Raising a lower bound for paired electrons, a few operators at a time: 10 electrons in 8 orbitals of the molecule N=CSS

The molecule CH₃NS₂ (SMILES N=CSS, with its heavy atoms numbered from the left). Bond lengths in Å: N–C 1.24; C–S3 1.79; C–H6 1.08. We keep 10 electrons in 8 localized RHF/6-31G orbitals, and freeze the other 38. Filled in the mean field: 1 = σ(C–S3), 2 = σ(C–H6), 3 = sp(N), 4 = π(N–C), 5 = p(S3). Empty: 6 = π*(N–C), 7 = σ*(C–S3), 8 = σ*(C–H6).

We keep only the states in which every orbital is empty or holds a pair (seniority zero), so that each orbital is a pseudospin. Let b_p remove the pair from orbital p, and n_p = b_p†b_p. Operators on different orbitals commute, b_p b_p = 0 and b_p b_p† = 1 − n_p. Then H = Σ ε_p n_p + Σ_(p<q) [V_pq n_p n_q + K_pq (b_p†b_q + b_q†b_p)], where ε is the energy of a pair, V the repulsion of two pairs and K the exchange integral. It is defined by these rounded values, in millihartree, and any others are zero.
ε1 = −7546, ε2 = −7267, ε3 = −6466, ε4 = −7002, ε5 = −5381, ε6 = −6598, ε7 = −6093, ε8 = −5368
V12 = 1517, V13 = 988, V14 = 1346, V15 = 1518, V16 = 1500, V17 = 1829, V18 = 1478, V23 = 1114, V24 = 1464, V25 = 950, V26 = 1621, V27 = 1534, V28 = 2265, V34 = 1839, V35 = 711, V36 = 1797, V37 = 1062, V38 = 1115, V45 = 871, V46 = 1698, V47 = 1393, V48 = 1451, V56 = 942, V57 = 1426, V58 = 917, V67 = 1544, V68 = 1600, V78 = 1505
K12 = 17, K13 = 5, K14 = 13, K15 = 29, K16 = 19, K17 = 128, K18 = 18, K23 = 2, K24 = 18, K25 = 1, K26 = 30, K27 = 20, K28 = 156, K34 = 37, K35 = 2, K36 = 38, K37 = 28, K38 = 8, K45 = 5, K46 = 155, K47 = 11, K48 = 11, K56 = 19, K57 = 18, K58 = 1, K67 = 20, K68 = 20, K78 = 21

E₀ is the lowest energy of this H for 5 pairs. Leaving out states can only raise the energy, so a lower bound for this H is not one for the whole active space. ⟨H⟩ is linear in the moments, the expectation values of normal-ordered products. As H is real, we can take the state to be real, so that a product and its adjoint have the same moment. Minimizing ⟨H⟩ over all values of the moments that meet a chosen set of necessary conditions is a semidefinite program, and gives a lower bound (the moment or sum-of-squares hierarchy, or bootstrap).

The conditions that we impose are:
- Products of occupations have the moments of some probability distribution over determinants with 5 pairs. Any other moment has the box bounds ±0.5.
- The square O†O has ⟨O†O⟩ ≥ 0 for every real combination O of the operators in a chosen basis, so that their moment matrix ⟨A†B⟩ is positive semidefinite. The basis can hold products of b, b† and n on up to two orbitals. The matrix has a block for each change in the number of pairs: b (with nb), b† (with nb†), b†b (with 1, n and nn), bb and b†b†. A moment enters the program when it first appears in H or in a condition, so a larger basis can bring new unknowns. So we test a candidate on the known part of its matrix, leaving out the operators whose products with it are new moments.

This H is small enough to diagonalize, so we do that first. To make a trial state, we take the main kets of the exact lowest state, and optimize and round their amplitudes. This trial state, which we don't normalize, gives an upper bound. Its kets list the orbitals that hold a pair.
ψ = 200|1 2 3 4 5⟩ − 39|1 2 3 5 6⟩ − 17|2 3 4 5 7⟩ − 17|1 3 4 5 8⟩ − 6|1 2 4 5 6⟩ − 3|1 3 4 5 6⟩ − 3|1 2 3 4 7⟩ − 3|1 2 4 5 7⟩ + 3|2 3 5 6 7⟩ + 3|1 3 5 6 8⟩ − 2|1 2 3 4 6⟩ − 2|2 3 4 5 6⟩ − 2|1 3 4 5 7⟩ + |3 4 5 7 8⟩
Its energy is U ≈ −21401.342, and its correlation energy, counted from its first ket, is 57. The orbitals hold 1.99, 1.99, 2.00, 1.93, 2.00, 0.08, 0.02 and 0.01 electrons, each rounded separately. By the gap we mean U minus the lower bound, and by a gain or loss a rise or fall of the lower bound. We also use E₀ to judge our progress and decide when to stop.

We start with an empty basis. The bound is then −22194.

At each step we look for single operators or small groups that would rule out the current minimizer, and shortlist them, mainly by cheap estimates that use ψ. We try each candidate by solving again, and keep the one that raises the bound most per operator. Those that we show or work through are picked afterwards: the winner, and a sample that favours large gains and violations. Choices are made before rounding, and ties or very near ties are broken arbitrarily. Gains, losses and computed bounds follow from the rounded gaps, so a very small gain or loss shows as zero. Moments, matrix entries, weights and other diagnostics are each rounded from unrounded values, so they can disagree in the last digits, or show as zero when small. Numbers are computed in floating point unless they are called proved. Proved bounds are rounded outwards, and the windows between them come from the printed numbers, as do percentages. By the minimizer we mean the optimal moments, taken near their analytic centre if they aren't unique.

The dual solution is a certificate: it writes ⟨H⟩ as the bound plus nonnegative terms, such as weighted squares. A term's slack is its value in ψ, so the slacks add up to the gap and show where the bound, or ψ, falls short. In a tight certificate, an operator's square can therefore have a large weight only if the operator nearly annihilates ψ. A certificate's split into squares isn't unique, so squares that we quote in different places can come from different splits.

Step 1. The gap is 793. We try 12 candidates, and show 11.
Terms with most slack, taking at most one from each block: 312(0.5 + ⟨b2†b8⟩) has 130; 256(0.5 + ⟨b1†b7⟩) has 107.
(a) The minimizer has ⟨b2†b8⟩ = −0.5 (−0.08 in ψ; coefficient 312 in ⟨H⟩, counting every term with this moment), ⟨n2⟩ = 1 and ⟨n2n8⟩ = 0. For O = b2† + 0.4 n2b8†,
⟨O†O⟩ = [1 − ⟨n2⟩] + 0.16[⟨n2⟩ − ⟨n2n8⟩] + 0.8⟨b2†b8⟩ = 0.00 + 0.16 − 0.40 = −0.24, against 0.10 in ψ.
Adding b2† and n2b8† would constrain ⟨b2†b8⟩, whose box-bound term has slack 130. They gain 141.
(b) The minimizer has ⟨b3†b4⟩ = −0.5 (0.01 in ψ; coefficient 74 in ⟨H⟩), ⟨b4†b5⟩ = −0.5 (0.00 in ψ; coefficient 10 in ⟨H⟩), ⟨b3†b5⟩ = −0.5 (0.00 in ψ; coefficient 4 in ⟨H⟩), ⟨n3⟩ = 1, ⟨n4⟩ = 1 and ⟨n5⟩ = 1. For O = b3† + b4† + b5†,
⟨O†O⟩ = [1 − ⟨n3⟩] + [1 − ⟨n4⟩] + [1 − ⟨n5⟩] + 2⟨b3†b4⟩ + 2⟨b3†b5⟩ + 2⟨b4†b5⟩ = 0.00 + 0.00 + 0.00 − 1.00 − 1.00 − 1.00 = −3.00, against 0.05 in ψ.
Adding b3†, b4† and b5† would constrain ⟨b3†b4⟩, ⟨b4†b5⟩ and ⟨b3†b5⟩, whose box-bound terms have slack 37 + 5 + 2 = 44. They gain 44.
(c) The minimizer has ⟨n8⟩ = 0. For O = b2†b8 + 0.4 n2,
⟨O†O⟩ = [⟨n8⟩ − ⟨n2n8⟩] + 0.16⟨n2⟩ + 0.8⟨b2†b8⟩ = 0.00 + 0.16 − 0.40 = −0.24, against 0.10 in ψ.
Adding n2 and b2†b8 would constrain ⟨b2†b8⟩, whose box-bound term has slack 130. They gain 143.
Gains from other candidates: b8†b2 and n8 → 143; b2 and b8 → 143; b6, b7 and b8 → 61; b1†, b4† and b5† → 47; b2† and b8† → 141; b3†, b4† and b6† → 198; b8† and n8b2† → 143; n2b8† and n8b2† → 143.
We keep n2 and b2†b8. To see why b2†b8 and n2 go together, note that b2†b8|1 3 4 5 8⟩ = n2|1 2 3 4 5⟩. These kets have amplitudes −17 and 200 in ψ, so they cancel in b2†b8 + 0.085 n2. Its square averages to 0.000019 in ψ, against 0.0071 for b2†b8 alone. The new certificate has n2 in the square of b2†b8 + 0.09 n2, with weight 1828, and its cross terms with n2 supply all of the coefficient 312 of ⟨b2†b8⟩ in ⟨H⟩.

Step 2. The gap is 650. We try 14 candidates, and show 8.
(a) The minimizer has ⟨b3†b4⟩ = −0.5 (0.01 in ψ; coefficient 74 in ⟨H⟩), ⟨b3†b6⟩ = −0.5 (−0.03 in ψ; coefficient 76 in ⟨H⟩), ⟨b4†b6⟩ = −0.5 (−0.19 in ψ; coefficient 310 in ⟨H⟩), ⟨n3⟩ = 1, ⟨n4⟩ = 1 and ⟨n6⟩ = 0. For O = b3† + b4† + 0.6 b6†,
⟨O†O⟩ = [1 − ⟨n3⟩] + [1 − ⟨n4⟩] + 0.36[1 − ⟨n6⟩] + 2⟨b3†b4⟩ + 1.2⟨b3†b6⟩ + 1.2⟨b4†b6⟩ = 0.00 + 0.00 + 0.36 − 1.00 − 0.60 − 0.60 = −1.84, against 0.14 in ψ.
Adding b3†, b4† and b6† would constrain ⟨b4†b6⟩, ⟨b3†b4⟩ and ⟨b3†b6⟩, whose box-bound terms have slack 97 + 37 + 36 = 170. They gain 198.
(b) For O = b6 + 0.4 b4,
⟨O†O⟩ = ⟨n6⟩ + 0.16⟨n4⟩ + 0.8⟨b4†b6⟩ = 0.00 + 0.16 − 0.40 = −0.24, against 0.042 in ψ.
Adding b4 and b6 would constrain ⟨b4†b6⟩, whose box-bound term has slack 97. They gain 124.
Gains from other candidates: b2†b1 → 14; b2†b6 → 29; n4 and b4†b6 → 124; b1†, b4† and b5† → 47; b3†, b4† and b5† → 44; n4b6† and n6b4† → 124.
We keep b3†, b4† and b6†. Note that b4†|1 2 3 5 6⟩ = b6†|1 2 3 4 5⟩. These kets have amplitudes −39 and 200 in ψ, so they cancel in b4† + 0.2 b6†. Its square averages to 0.00005 in ψ, against 0.036 for b4† alone. The new certificate has b6† in the square of b4† + 0.25 b3† + 0.21 b6†, with weight 753, and its cross terms with b6† supply all of the coefficient 310 of ⟨b4†b6⟩ in ⟨H⟩.

Step 3. The gap is 452. We try 31 candidates, and show 11.
Slack in each block or other part of the certificate, leaving out any that rounds to zero: box bounds 440, determinants 12.
(a) The minimizer has ⟨b1†b7⟩ = −0.5 (−0.08 in ψ; coefficient 256 in ⟨H⟩), ⟨n1⟩ = 1, ⟨n7⟩ = 0 and ⟨n1n7⟩ = 0. For O = b1†b7 + 0.4 n1,
⟨O†O⟩ = [⟨n7⟩ − ⟨n1n7⟩] + 0.16⟨n1⟩ + 0.8⟨b1†b7⟩ = 0.00 + 0.16 − 0.40 = −0.24, against 0.10 in ψ.
Adding n1 and b1†b7 would bring in the new moments ⟨n1b2†b8⟩, ⟨n2b1†b7⟩ and ⟨b1†b8†b2b7⟩, and constrain ⟨b1†b7⟩, whose box-bound term has slack 107. They gain 117, though neither helps alone.
(b) The minimizer has ⟨b4†b5⟩ = −0.5 (0.00 in ψ; coefficient 10 in ⟨H⟩), ⟨n4⟩ = 0.96 and ⟨n4n5⟩ = 0.96. For O = b4† + n4b5†,
⟨O†O⟩ = [1 − ⟨n4⟩] + [⟨n4⟩ − ⟨n4n5⟩] + 2⟨b4†b5⟩ = 0.04 + 0.00 − 1.00 = −0.96, against 0.04 in ψ.
Adding n4b5† would bring in the new moments ⟨n4b3†b5⟩ and ⟨n4b5†b6⟩, and constrain ⟨b4†b5⟩, whose box-bound term has slack 5. It gains 5.
(c) The minimizer has ⟨b1†b3⟩ = −0.5 (0.00 in ψ; coefficient 10 in ⟨H⟩) and ⟨b1†b2⟩ = −0.5 (0.00 in ψ; coefficient 34 in ⟨H⟩). For A = b1†, B = b2†, C = b3† and D = b7†,
⟨A†A⟩ = 1 − ⟨n1⟩ = 0
⟨A†B⟩ = ⟨b1†b2⟩ = −0.5, ⟨B†B⟩ = 1 − ⟨n2⟩ = 0.01
⟨A†C⟩ = ⟨b1†b3⟩ = −0.5, ⟨B†C⟩ = ⟨b2†b3⟩ = −0.5, ⟨C†C⟩ = 1 − ⟨n3⟩ = 0.00
⟨A†D⟩ = ⟨b1†b7⟩ = −0.5, ⟨B†D⟩ = ⟨b2†b7⟩ = −0.5, ⟨C†D⟩ = ⟨b3†b7⟩ = −0.5, ⟨D†D⟩ = 1 − ⟨n7⟩ = 1
So O = A + B + C + 0.6D has ⟨O†O⟩ = −4.4, against 0.25 in ψ.
Adding b1†, b2† and b7† would constrain ⟨b1†b7⟩, ⟨b2†b6⟩, ⟨b3†b7⟩, ⟨b6†b7⟩ and 8 more, whose box-bound terms have slack 107 + 29 + 27 + 20 + 104 = 287. They gain 279, and separately they gain 37, 45 and 41.
Gains from other candidates: b2†b7 → 19; b1, b7 and b8 → 131; b1† → 37; b1†, b2† and b8† → 145; b1†, b5† and b7† → 269; b5† → 26; b7† → 41; n6b2† → 25.
We keep b1†, b2† and b7†. Note that b1†|2 3 4 5 7⟩ = b7†|1 2 3 4 5⟩. These kets have amplitudes −17 and 200 in ψ, so they cancel in b1† + 0.085 b7†. Its square averages to 0.00011 in ψ, against 0.0072 for b1† alone. The new certificate has b7† in the square of b1† + 0.22 b3† + 0.16 b2† + 0.1 b7† + …, with weight 1244, and its cross terms with b7† supply all of the coefficient 256 of ⟨b1†b7⟩ in ⟨H⟩.

In tables, O combines the new operators, and perhaps some already in the basis, so that its square has a negative average at the minimizer.

Step 4. The gap is 172.6. We try 29 candidates, and show 9.
Terms with most slack: 58(0.5 + ⟨b1†b5⟩) has 29; 42(0.5 + ⟨b7†b8⟩) has 21; 40(0.5 + ⟨b6†b8⟩) has 20.
The off-diagonal moments that lower the minimizer's energy most, relative to ψ, are ⟨b1†b5⟩ = −0.5 (0.00 in ψ; coefficient 58 in ⟨H⟩), ⟨b7†b8⟩ = −0.5 (0.00 in ψ; coefficient 42 in ⟨H⟩) and ⟨b6†b7⟩ = −0.5 (0.00 in ψ; coefficient 40 in ⟨H⟩).
The minimizer has ⟨b3†b8⟩ = −0.5 (0.00 in ψ; coefficient 16 in ⟨H⟩), ⟨b1†b8⟩ = −0.5 (0.00 in ψ; coefficient 36 in ⟨H⟩), ⟨n1⟩ = 0.99, ⟨n3⟩ = 1.00, ⟨n8⟩ = 0.01 and ⟨b1†b3⟩ = 0.00. For O = b1† + b3† + 0.7 b8†,
⟨O†O⟩ = [1 − ⟨n1⟩] + [1 − ⟨n3⟩] + 0.49[1 − ⟨n8⟩] + 2⟨b1†b3⟩ + 1.4⟨b1†b8⟩ + 1.4⟨b3†b8⟩ = 0.01 + 0.00 + 0.49 + 0.00 − 0.70 − 0.70 = −0.90, against 0.50 in ψ.
Adding b8† would constrain ⟨b7†b8⟩, ⟨b6†b8⟩, ⟨b1†b8⟩, ⟨b4†b8⟩ and ⟨b3†b8⟩, whose box-bound terms have slack 21 + 20 + 18 + 11 + 8 = 78. It gains 49.5.
Other candidates:
add | O | ⟨O†O⟩ | in ψ | gain
n7, b7†b8 | n7 + b7†b8 | −1.0 | 0.02 | 20.7
b6, b7, b8 | b6 + b7 + b8 | −2.9 | 0.06 | 53.9
b5† | b3† + b5† | −1.0 | <0.01 | 73.8
n3b5† | b3† + n3b5† | −1.0 | <0.01 | 2.0
n6b5† | n6b5† + 0.4 b6† | −0.25 | 0.15 | 18.7
n7b5† | n7b5† + 0.4 b7† | −0.24 | 0.15 | 17.7
n6b7† | n6b7† + 0.4 b6† | −0.22 | 0.19 | 8.4
n6b8† | n6b8† + 0.4 b6† | −0.22 | 0.19 | 12.3
We keep b5†. Note that b5†|1 2 3 4 7⟩ = b7†|1 2 3 4 5⟩. These kets have amplitudes −3 and 200 in ψ, so they cancel in b5† + 0.015 b7†. Its square averages to 0.00010 in ψ, against 0.00031 for b5† alone. The new certificate has b5† in the square of b5† + 0.03 b1† + 0.017 b7† + …, with weight 1069, and its cross terms with b5† supply all of the coefficient 58 of ⟨b1†b5⟩ in ⟨H⟩.

Step 5. The gap is 98.8. We try 23 candidates, and show 8.
Slack by part: box bounds 93, determinants 1, b† 5.
(a) The minimizer has ⟨b3†b8⟩ = −0.5 (0.00 in ψ; coefficient 16 in ⟨H⟩), ⟨b5†b8⟩ = −0.5 (0.00 in ψ; coefficient 2 in ⟨H⟩), ⟨n3⟩ = 1.00, ⟨n5⟩ = 1.00, ⟨n8⟩ = 0.01 and ⟨b3†b5⟩ = 0.00. For O = b3† + b5† + 0.7 b8†,
⟨O†O⟩ = [1 − ⟨n3⟩] + [1 − ⟨n5⟩] + 0.49[1 − ⟨n8⟩] + 2⟨b3†b5⟩ + 1.4⟨b3†b8⟩ + 1.4⟨b5†b8⟩ = 0.00 + 0.00 + 0.49 + 0.00 − 0.70 − 0.70 = −0.91, against 0.49 in ψ.
Adding b8† would constrain ⟨b7†b8⟩, ⟨b6†b8⟩, ⟨b1†b8⟩, ⟨b4†b8⟩ and 2 more, whose box-bound terms have slack 21 + 20 + 18 + 11 + 9 = 79. It gains 50.5.
(b) The minimizer has ⟨b6†b7⟩ = −0.5 (0.00 in ψ; coefficient 40 in ⟨H⟩), ⟨n6⟩ = 0.04, ⟨n7⟩ = 0.01 and ⟨n6n7⟩ = 0.01. For O = n6b7† + n7b6†,
⟨O†O⟩ = [⟨n6⟩ − ⟨n6n7⟩] + [⟨n7⟩ − ⟨n6n7⟩] + 2⟨b6†b7⟩ = 0.03 + 0.00 − 1.00 = −0.97, against 0.05 in ψ.
Adding n6b7† and n7b6† would bring in 10 new moments, and constrain ⟨b6†b7⟩, whose box-bound term has slack 13. They gain 13.1, and separately they gain 8.2 and 11.1.
(c) The minimizer has ⟨b6†b8⟩ = −0.5 (0.00 in ψ; coefficient 40 in ⟨H⟩) and ⟨b7†b8⟩ = −0.5 (0.00 in ψ; coefficient 42 in ⟨H⟩). For O = b6 + b7 + b8,
⟨O†O⟩ = ⟨n6⟩ + ⟨n7⟩ + ⟨n8⟩ + 2⟨b6†b7⟩ + 2⟨b6†b8⟩ + 2⟨b7†b8⟩ = 0.04 + 0.01 + 0.01 − 1.00 − 1.00 − 1.00 = −2.94, against 0.06 in ψ.
Adding b6, b7 and b8 would constrain ⟨b7†b8⟩, ⟨b6†b8⟩ and ⟨b6†b7⟩, whose box-bound terms have slack 21 + 20 + 13 = 54. They gain 53.6.
Gains from other candidates: the constant, b6†b8 and b8†b7 → 36.6; n7 and b7†b8 → 20.6; b7 and b8 → 20.6; n1b8† → 16.1; n6b7† → 8.2.
We keep b8†. Note that b2†|1 3 4 5 8⟩ = b8†|1 2 3 4 5⟩. These kets have amplitudes −17 and 200 in ψ, so they cancel in b2† + 0.085 b8†. Its square averages to 0.00033 in ψ, against 0.0074 for b2† alone. The new certificate has b8† in the square of b2† + 0.2 b8† + 0.14 b6† + 0.13 b1† + …, with weight 710, and its cross terms with b8† supply all of the coefficient 36 of ⟨b1†b8⟩ in ⟨H⟩.

Step 6. The gap is 48.3. We try 24 candidates, and show 8.
(a) The minimizer has ⟨b7†b8⟩ = −0.5 (0.00 in ψ; coefficient 42 in ⟨H⟩), ⟨n7⟩ = 0.01, ⟨n8⟩ = 0.01 and ⟨n7n8⟩ = 0.00. For O = n7b8† + n8b7†,
⟨O†O⟩ = [⟨n7⟩ − ⟨n7n8⟩] + [⟨n8⟩ − ⟨n7n8⟩] + 2⟨b7†b8⟩ = 0.01 + 0.01 − 1.00 = −0.98, against 0.02 in ψ.
Adding n7b8† and n8b7† would bring in 12 new moments. They gain 16.6, and separately they gain 13.9 and 14.0.
(b) The minimizer has ⟨b6†b8⟩ = −0.49 (0.00 in ψ; coefficient 40 in ⟨H⟩) and ⟨n6n8⟩ = 0.01. For O = n8b6† + 0.4 b8†,
⟨O†O⟩ = [⟨n8⟩ − ⟨n6n8⟩] + 0.16[1 − ⟨n8⟩] + 0.8⟨b6†b8⟩ = 0.00 + 0.16 − 0.39 = −0.23, against 0.17 in ψ.
Adding n8b6† would bring in 6 new moments. It gains 12.0.
(c) The minimizer has ⟨b6†b7⟩ = −0.49 (0.00 in ψ; coefficient 40 in ⟨H⟩) and ⟨n6⟩ = 0.03. For O = b6 + b7 + b8,
⟨O†O⟩ = ⟨n6⟩ + ⟨n7⟩ + ⟨n8⟩ + 2⟨b6†b7⟩ + 2⟨b6†b8⟩ + 2⟨b7†b8⟩ = 0.03 + 0.01 + 0.01 − 0.98 − 0.98 − 1.00 = −2.91, against 0.06 in ψ.
Adding b6, b7 and b8 gains 46.2.
Gains from other candidates: n7 and b7†b8 → 16.6; b7 and b8 → 16.6; n6b7† → 8.6; n7b6† → 11.8; n8b7† → 14.0.
We keep b6, b7 and b8.

If a square averages to −v at the minimizer, forcing it up to zero should raise the bound by about kv²/2, where k is its stiffness. A new operator often gains more than that, since it allows other squares too. One extra solve gives the stiffness of every square: 1/k = gᵀ(∇²Φ)⁻¹g, where g is the gradient of that average with respect to the independent moments, and Φ = −μ Σ log det is the interior-point solver's barrier, summed over the blocks and scalar inequalities, at the central path's point with μ = gap/200. These estimates can be a poor guide, so we leave them out at steps where box bounds account for much of the gap, and out of a step's table, or its set of worked examples, if that has an estimate far above the gap.

Step 7. The gap is 2.117. We try 20 candidates, and show 6.
Slack by part: determinants 0.37, b†b 0.01, b 0.85, b† 0.89.
Terms with most slack: the square of b8 + 0.99 b7 + 0.85 b6 with weight 18 has 0.9; the square of b3† + 0.95 b1† + 0.92 b4† + 0.47 b2† + … with weight 359 has 0.7.
Off the diagonal, the energy is lowered most by ⟨b4†b6⟩ = −0.192 (−0.187 in ψ; coefficient 310 in ⟨H⟩), ⟨b6†b7⟩ = −0.018 (0.002 in ψ; coefficient 40 in ⟨H⟩) and ⟨b6†b8⟩ = −0.017 (0.001 in ψ; coefficient 40 in ⟨H⟩).
add | lowest eigenvector of the enlarged matrix | eigenvalue −v | eigenvector's square in ψ | k | kv²/2 | gain
n6, b6†b8 | 0.9 b6†b8 + 0.3 n6 | −0.0063 | 0.011 | 5700 | 0.11 | 0.050
b2 | 0.9 b8 + 0.4 b6 + 0.08 b2 + 0.06 b7 | −0.0071 | 0.0055 | 13000 | 0.33 | 0.324
b4 | 0.8 b6 + 0.4 b7 + 0.4 b8 + 0.2 b4 | −0.019 | 0.0058 | 9100 | 1.6 | 0.604
n6b8 | 0.8 b8 − 0.5 n6b8 + 0.3 b6 | −0.0040 | 0.0085 | 12000 | 0.10 | 0.050
n1b3† | 0.9 n1b3† − 0.4 b1† + 0.3 b3† | −0.0012 | 0.0012 | 44000 | 0.032 | 0.016
n6b8†, n8b6† | 0.9 n8b6† + 0.4 n6b8† + … | −0.0073 | 0.013 | 4300 | 0.11 | 0.052
We keep b4. The new certificate has b4 in the square of b8 + 0.99 b7 + 0.89 b6 + 0.19 b4, with weight 18, and its cross terms with b4 supply 6.7 of the coefficient 22 of ⟨b4†b8⟩ in ⟨H⟩.

Step 8. The gap is 1.513. We try 13 candidates, and show 9.
Slack by part: determinants 0.37, b†b 0.01, b 0.39, b† 0.74.
Terms with most slack: the square of b3† + 0.97 b1† + 0.6 b4† + 0.49 b2† + … with weight 448 has 0.54; the square of b8 + 0.99 b7 + 0.89 b6 + 0.19 b4 with weight 18 has 0.39; 934⟨n1n2n4n5n7⟩ has 0.20.
(a) The minimizer has ⟨n5n6⟩ = 0.0396 (0.0376 in ψ). For A = b5†b6 and B = n5,
⟨A†A⟩ = ⟨n6⟩ − ⟨n5n6⟩ = 0
⟨A†B⟩ = ⟨b5†b6⟩ = −0.0161, ⟨B†B⟩ = ⟨n5⟩ = 1.00
So O = A + 0.02B has ⟨O†O⟩ = −0.00024, against 0.00012 in ψ.
Adding n5 and b5†b6 would bring in the new moments ⟨n2b5†b6⟩, ⟨n5b2†b8⟩ and ⟨b2†b6†b5b8⟩, and give the enlarged matrix the lowest eigenvalue −0.00026, whose eigenvector's square has stiffness 770000, which suggests a gain of 0.026. They gain 0.004, though neither helps alone.
(b) The minimizer has ⟨n5n6⟩ = 0.0396 (0.0376 in ψ). For A = b5†b6 and B = 1,
⟨A†A⟩ = ⟨n6⟩ − ⟨n5n6⟩ = 0
⟨A†B⟩ = ⟨b5†b6⟩ = −0.0161, ⟨B†B⟩ = 1
So O = A + 0.02B has ⟨O†O⟩ = −0.00024, against 0.00012 in ψ.
Adding the constant and b5†b6 would bring in the new moments ⟨n2b5†b6⟩ and ⟨b2†b6†b5b8⟩, and give eigenvalue −0.00026 and stiffness 770000, so we expect 0.026. They gain 0.004, though neither helps alone.
(c) The minimizer has ⟨b7†b8⟩ = −0.0066 (0.001 in ψ; coefficient 42 in ⟨H⟩), ⟨n1⟩ = 0.99, ⟨n7⟩ = 0.0079, ⟨n8⟩ = 0.007, ⟨b1†b7⟩ = −0.085 and ⟨b1†b8⟩ = −0.010. For O = b7 + 0.7 b8 + 0.1 b1,
⟨O†O⟩ = ⟨n7⟩ + 0.49⟨n8⟩ + 0.01⟨n1⟩ + 1.4⟨b7†b8⟩ + 0.2⟨b1†b7⟩ + 0.14⟨b1†b8⟩ = 0.0079 + 0.0034 + 0.0099 − 0.0092 − 0.0170 − 0.0014 = −0.0064, against 0.0054 in ψ.
Adding b1 would give eigenvalue −0.0049 and stiffness 43000, so we expect 0.52. It gains 0.190.
Gains from other candidates: n7, b7†b8 and n7n8 → 0.002; b2 → 0.259; b3 → 0.063; b5 → 0.013; n1b3† → 0.017; n6b5† → 0.004.
We keep b2. The new certificate has b2 in the square of b8 + 0.09 b6 + 0.09 b2 + 0.08 b7 + …, with weight 253.

Step 9. The gap is 1.254. We try 13 candidates, and show 5.
Off the diagonal, the energy is lowered most by ⟨b3†b7⟩ = −0.028 (−0.014 in ψ; coefficient 56 in ⟨H⟩), ⟨b4†b6⟩ = −0.1893 (−0.1873 in ψ; coefficient 310 in ⟨H⟩), ⟨b1†b8⟩ = −0.011 (0.000 in ψ; coefficient 36 in ⟨H⟩) and ⟨b2†b8⟩ = −0.0847 (−0.0838 in ψ; coefficient 312 in ⟨H⟩).
add | eigenvector | −v | in ψ | k | kv²/2 | gain
1, b3†b2 | b3†b2 + 0.2 n2 − 0.2 + … | −0.00026 | 0.0010 | 30000 | 0.001 | 0.001
n5, b5†b6 | b5†b6 + 0.016 n5 | −0.00025 | 0.000047 | 730000 | 0.023 | 0.004
b1 | 0.7 b7 + 0.6 b6 + 0.2 b8 + 0.07 b1 + … | −0.0037 | 0.0012 | 93000 | 0.64 | 0.173
b3 | 0.8 b6 + 0.5 b7 + 0.2 b8 + 0.04 b3 + … | −0.0016 | 0.0030 | 130000 | 0.17 | 0.083
n1b3† | 0.9 n1b3† − 0.4 b1† + 0.3 b3† | −0.0013 | 0.0012 | 36000 | 0.030 | 0.018
We keep b1.

With 16 operators added, the bound is −21402.423 and the gap is 1.081. We stop here to keep the program small.

Gains from completing one block: b†b → 0.768; b → 0.758; b† → 0.718; bb → 0.000; b†b† → 0.000.
Putting every allowed operator into the basis would leave a gap of 0.313.

To see which of the first 8 choices still matter, we take each out of the final basis in turn:
operators | gain when added | loss if removed now
n2, b2†b8 | 143 | 0.000
b3†, b4†, b6† | 198 | 163.0
b1†, b2†, b7† | 279 | 124.0
b5† | 73.8 | 74.5
b8† | 50.5 | 12.18
b6, b7, b8 | 46.2 | 47.2
b4 | 0.604 | 0.274
b2 | 0.259 | 0.242

For a proof in whole numbers, we take the conditions that we chose, and leave out operators or split blocks wherever that loses little. We then search for whole numbers near their sum-of-squares certificate for 20⟨H⟩, by lattice reduction and simulated annealing, having found nothing good enough for 10⟨H⟩. Each Gram matrix Z below is given by its lower triangle. It is positive semidefinite, since in Gaussian elimination every pivot is positive, and so Σ Z_AB ⟨A†B⟩ ≥ 0.

b8: 6020
b7: 363 795
b6: 326 317 222
b2: 533 54 40 48
b4: 97 73 49 11 11
b1: 69 67 30 8 7 6
Pivots: 6020, 773, 90, 0.11, 0.03, 0.002

b2†: 30329
b1†: 332 29325
b3†: 40 100 19144
b5†: 20 580 40 18898
b4†: 349 253 740 100 15313
b6†: 560 350 760 380 3051 645
b7†: 346 2493 560 360 147 83 237
b8†: 2587 291 160 20 123 74 57 225
Pivots: 30329, 29321, 19144, 18886, 15278, 0.07, 0.15, 0.21

Subtract the averages of all these from 20⟨H⟩. For example, these coefficients of 20⟨H⟩ split as follows:
⟨b1†b7⟩: 5120 = 134 (b) + 4986 (b†)
⟨b2†b6⟩: 1200 = 80 (b) + 1120 (b†)
⟨b2†b8⟩: 6240 = 1066 (b) + 5174 (b†)
⟨b3†b6⟩: 1520 = 1520 (b†)
⟨b3†b7⟩: 1120 = 1120 (b†)
⟨b4†b6⟩: 6200 = 98 (b) + 6102 (b†)
The part of the remainder that has only occupations is −114116 − 121601⟨n1⟩ − 115059⟨n2⟩ − 110176⟨n3⟩ − 124738⟨n4⟩ − 88722⟨n5⟩ − 131537⟨n6⟩ − 122418⟨n7⟩ − 113155⟨n8⟩ + 30340⟨n1n2⟩ + 19760⟨n1n3⟩ + 26920⟨n1n4⟩ + 30360⟨n1n5⟩ + 30000⟨n1n6⟩ + 36580⟨n1n7⟩ + 29560⟨n1n8⟩ + 22280⟨n2n3⟩ + 29280⟨n2n4⟩ + 19000⟨n2n5⟩ + 32420⟨n2n6⟩ + 30680⟨n2n7⟩ + 45300⟨n2n8⟩ + 36780⟨n3n4⟩ + 14220⟨n3n5⟩ + 35940⟨n3n6⟩ + 21240⟨n3n7⟩ + 22300⟨n3n8⟩ + 17420⟨n4n5⟩ + 33960⟨n4n6⟩ + 27860⟨n4n7⟩ + 29020⟨n4n8⟩ + 18840⟨n5n6⟩ + 28520⟨n5n7⟩ + 18340⟨n5n8⟩ + 30880⟨n6n7⟩ + 32000⟨n6n8⟩ + 30100⟨n7n8⟩.
Its lowest values on determinants are −428052 on n1n2n3n4n5, −428051 on n1n2n3n5n6, −428008 on n2n3n5n6n7, −427987 on n1n3n5n6n8, −427949 on n2n3n4n5n7 and −427828 on n1n3n4n5n8.
Every other moment cancels.
So E₀ ≥ −428052/20. The computed bound was −21402.423, so this shorter proof gives up 0.177.

With the trial state, we have proved −21402.600 ≤ E₀ ≤ −21401.341, a window of 1.259, or 2.2% of ψ's correlation energy. Our earlier diagonalization gave E₀ ≈ −21401.655, so the lower bound is off by 0.945 and the upper by 0.314.